Order of two Bloch levels at Z in a tetragonal lattice with space group P4/nmm

A particle in the infinite continuum has H = −∇² + V, with

V = −0.3 C₁ − 0.8 C₂
C₁ = sin x sin z + sin y sin z
C₂ = sin x sin y cos z

The coordinates are the phases bᵢ·r of the cell's reciprocal basis, so ∇² = ∂x² + ∂y² + 0.25∂z², with energies in units of ħ²b₁²/2m. Reciprocal vectors G = (h, j, l) have integer entries, and |G|² = h² + j² + 0.25l².

At Bloch vector k = (0, 0, 1/2), sector A is even under (x, y, z) → (−x + π, y, z) and (y, x, z), and odd under (−x, −y, −z). Sector B is even under (−x + π, y, z), (−y + π, −x + π, z) and (−x, −y, −z). Bound their lowest levels, E_A and E_B, and Δ = E_B − E_A.

Bounds are rounded outwards (lower ones down, upper ones up). Percentages and bounds on Δ come from the printed numbers.

Term by term V ≥ −(0.3×2 + 0.8×1) = −1.4, and subdividing the cell proves V ≥ v = −1.01.

Sector A has symmetrized waves of kinetic energy 0.0625, 0.5625, 1.0625, …, of which ten are needed.

function | kinetic energy t | mean square
f₁ = sin(z/2) | 0.0625 | 1/2
f₂ = sin(3z/2) | 0.5625 | 1/2
f₃ = sin x cos(z/2) + sin y cos(z/2) | 1.0625 | 1/2
f₄ = sin x cos(3z/2) + sin y cos(3z/2) | 1.5625 | 1/2
f₅ = sin x sin y sin(z/2) | 2.0625 | 1/8
f₆ = sin x sin y sin(3z/2) | 2.5625 | 1/8
f₇ = cos 2x sin(z/2) + cos 2y sin(z/2) | 4.0625 | 1/2
f₈ = cos 2x sin(3z/2) + cos 2y sin(3z/2) | 4.5625 | 1/2
f₉ = cos 2x sin y cos(z/2) + sin x cos 2y cos(z/2) | 5.0625 | 1/4
f₁₀ = cos 2x sin y cos(3z/2) + sin x cos 2y cos(3z/2) | 5.5625 | 1/4

C₁f₁ = (1/2) f₃ − (1/2) f₄
C₂f₁ = −(1/2) f₅ + (1/2) f₆
Vf₁ = −0.15 f₃ + 0.15 f₄ + 0.4 f₅ − 0.4 f₆
C₁f₃ = (1/2) f₁ + (1/2) f₂ + f₅ + f₆ − (1/4) f₇ − (1/4) f₈
C₂f₃ = (1/4) f₃ + (1/4) f₄ − (1/4) f₉ − (1/4) f₁₀
Vf₃ = −0.15 f₁ − 0.15 f₂ − 0.2 f₃ − 0.2 f₄ − 0.3 f₅ − 0.3 f₆ + 0.075 f₇ + 0.075 f₈ + 0.2 f₉ + 0.2 f₁₀

So f₁ has energy θ = 0.0625, and squared couplings (after normalization) w₃ = 0.15² = 0.0225, w₄ = 0.15² = 0.0225, w₅ = 0.4²/4 = 0.04 and w₆ = 0.4²/4 = 0.04. Orthogonal to f₁ and f₃, H ≥ t + v ≥ 0.5625 − 1.01 = −0.4475. So E = −0.466 is a lower bound if the Schur complement of H − E on f₁ and f₃ is nonnegative. Each other function lowers that by at most the product of its couplings over t + v − E, which leaves 1/2 × [[a, b], [b, c]], with
a = 0.5285 − 0.0225/1.0185 − 0.04/1.5185 − 0.04/2.0185 ≥ 0.4602
c = 1.3285 − 0.0225/0.0185 − 0.04/1.0185 − 0.0225/1.5185 − 0.0225/2.0185 − 0.005625/3.5185 − 0.005625/4.0185 − 0.02/4.5185 − 0.02/5.0185 ≥ 0.0356
|b| = |−0.15 + 0.03/1.0185 + 0.03/1.5185 − 0.03/2.0185| ≤ 0.1157
As a > 0 and ac ≥ b², E_A ≥ −0.466. From above, f₁ + u f₃ has energy (0.0625 − 0.3 u + 0.8625 u²)/(1 + u²), and u = 0.18 gives E_A ≤ 0.036.

Sector B starts at t = 0.0625, 0.5625, 1.0625, …, of which ten are needed.

function | t | mean square
g₁ = cos(z/2) | 0.0625 | 1/2
g₂ = cos(3z/2) | 0.5625 | 1/2
g₃ = sin x sin(z/2) + sin y sin(z/2) | 1.0625 | 1/2
g₄ = sin x sin(3z/2) + sin y sin(3z/2) | 1.5625 | 1/2
g₅ = sin x sin y cos(z/2) | 2.0625 | 1/8
g₆ = sin x sin y cos(3z/2) | 2.5625 | 1/8
g₇ = cos 2x cos(z/2) + cos 2y cos(z/2) | 4.0625 | 1/2
g₈ = cos 2x cos(3z/2) + cos 2y cos(3z/2) | 4.5625 | 1/2
g₉ = cos 2x sin y sin(z/2) + sin x cos 2y sin(z/2) | 5.0625 | 1/4
g₁₀ = cos 2x sin y sin(3z/2) + sin x cos 2y sin(3z/2) | 5.5625 | 1/4

C₁g₁ = (1/2) g₃ + (1/2) g₄
C₂g₁ = (1/2) g₅ + (1/2) g₆
Vg₁ = −0.15 g₃ − 0.15 g₄ − 0.4 g₅ − 0.4 g₆
C₁g₃ = (1/2) g₁ − (1/2) g₂ + g₅ − g₆ − (1/4) g₇ + (1/4) g₈
C₂g₃ = −(1/4) g₃ + (1/4) g₄ + (1/4) g₉ − (1/4) g₁₀
Vg₃ = −0.15 g₁ + 0.15 g₂ + 0.2 g₃ − 0.2 g₄ − 0.3 g₅ + 0.3 g₆ + 0.075 g₇ − 0.075 g₈ − 0.2 g₉ + 0.2 g₁₀

Here θ = 0.0625, and w₃ = 0.15² = 0.0225, w₄ = 0.15² = 0.0225, w₅ = 0.4²/4 = 0.04 and w₆ = 0.4²/4 = 0.04. Keeping g₁ and g₃, with E = −0.462 below 0.5625 − 1.01:
a = 0.5245 − 0.0225/1.0145 − 0.04/1.5145 − 0.04/2.0145 ≥ 0.456
c = 1.7245 − 0.0225/0.0145 − 0.04/1.0145 − 0.0225/1.5145 − 0.0225/2.0145 − 0.005625/3.5145 − 0.005625/4.0145 − 0.02/4.5145 − 0.02/5.0145 ≥ 0.0959
|b| = |−0.15 − 0.03/1.0145 − 0.03/1.5145 + 0.03/2.0145| ≤ 0.1845
As a > 0 and ac ≥ b², E_B ≥ −0.462. From above, g₁ + u g₃ has energy (0.0625 − 0.3 u + 1.2625 u²)/(1 + u²), and u = 0.12 gives E_B ≤ 0.045.

So far −0.498 ≤ Δ ≤ 0.511, which leaves the order open. Now let P project on a sector's n functions of least kinetic energy, listed above or not. Ritz's upper bound ignores the rest. Schur's lower bound keeps the couplings to them, but lowers V to −1.01 among them. Aronszajn's lowers W = V + 1.01 ≥ 0 to WP(PWP)⁻¹PW, and also bounds the second level, which Temple's inequality needs.

sector | n | Ritz (upper) | Schur | Aronszajn | Temple | (upper − best lower)/splitting | time
A | 1 | 0.07 | −0.45 | −0.45 | no bound | 5246% | 5 ms
A | 3 | 0.034 | −0.048 | −0.039 | −0.228 | 736% | 5 ms
A | 8 | −0.0053 | −0.0067 | −0.0066 | −0.0156 | 13% | 6 ms
A | 18 | −0.00624 | −0.00637 | −0.00637 | −0.00797 | 1.3% | 7 ms
A | 41 | −0.00634643 | −0.00634660 | −0.00634660 | −0.00635093 | 0.0017% | 10 ms
B | 1 | 0.07 | −0.45 | −0.45 | no bound | 5246% | 6 ms
B | 3 | 0.044 | −0.070 | −0.055 | −0.226 | 999% | 6 ms
B | 8 | −0.0149 | −0.0167 | −0.0166 | −0.0268 | 17% | 6 ms
B | 18 | −0.01608 | −0.01629 | −0.01629 | −0.01852 | 2.1% | 6 ms
B | 41 | −0.01625961 | −0.01625982 | −0.01625982 | −0.01626480 | 0.0021% | 9 ms

Hence −0.00991339 ≤ Δ ≤ −0.00991301, and B is lower. The table's percentages take the splitting as 0.0099132. Among all the levels at this k (uncertified), E_A is band 2 and E_B is band 1.

First-order perturbation theory gives Δ = 0, missing the splitting. Second order gives 0.0625 − 0.0225/1 − 0.0225/1.5 − 0.04/2 − 0.04/2.5 ≈ −0.0110 for A, which is provably too low, by about 47% of |Δ|. For B it gives 0.0625 − 0.0225/1 − 0.0225/1.5 − 0.04/2 − 0.04/2.5 ≈ −0.0110, which is provably too high, by about 53% of |Δ|.

Against E_B ≈ −0.016260, at n = 8 the Ritz value, −0.014953, is 0.001307 too high and the Schur bound, −0.016606, is 0.000346 too low. The omitted part of the state has mean kinetic energy 4.5 and mean potential −0.1 (uncertified), where the bound assumes −1.01. Giving every omitted function the least of their kinetic energies, 3.0625, makes the Schur bound −0.017903, which multiplies its error by 4.7. Using the floor −1.4 instead makes the Schur bound −0.016828, which multiplies its error by 1.6.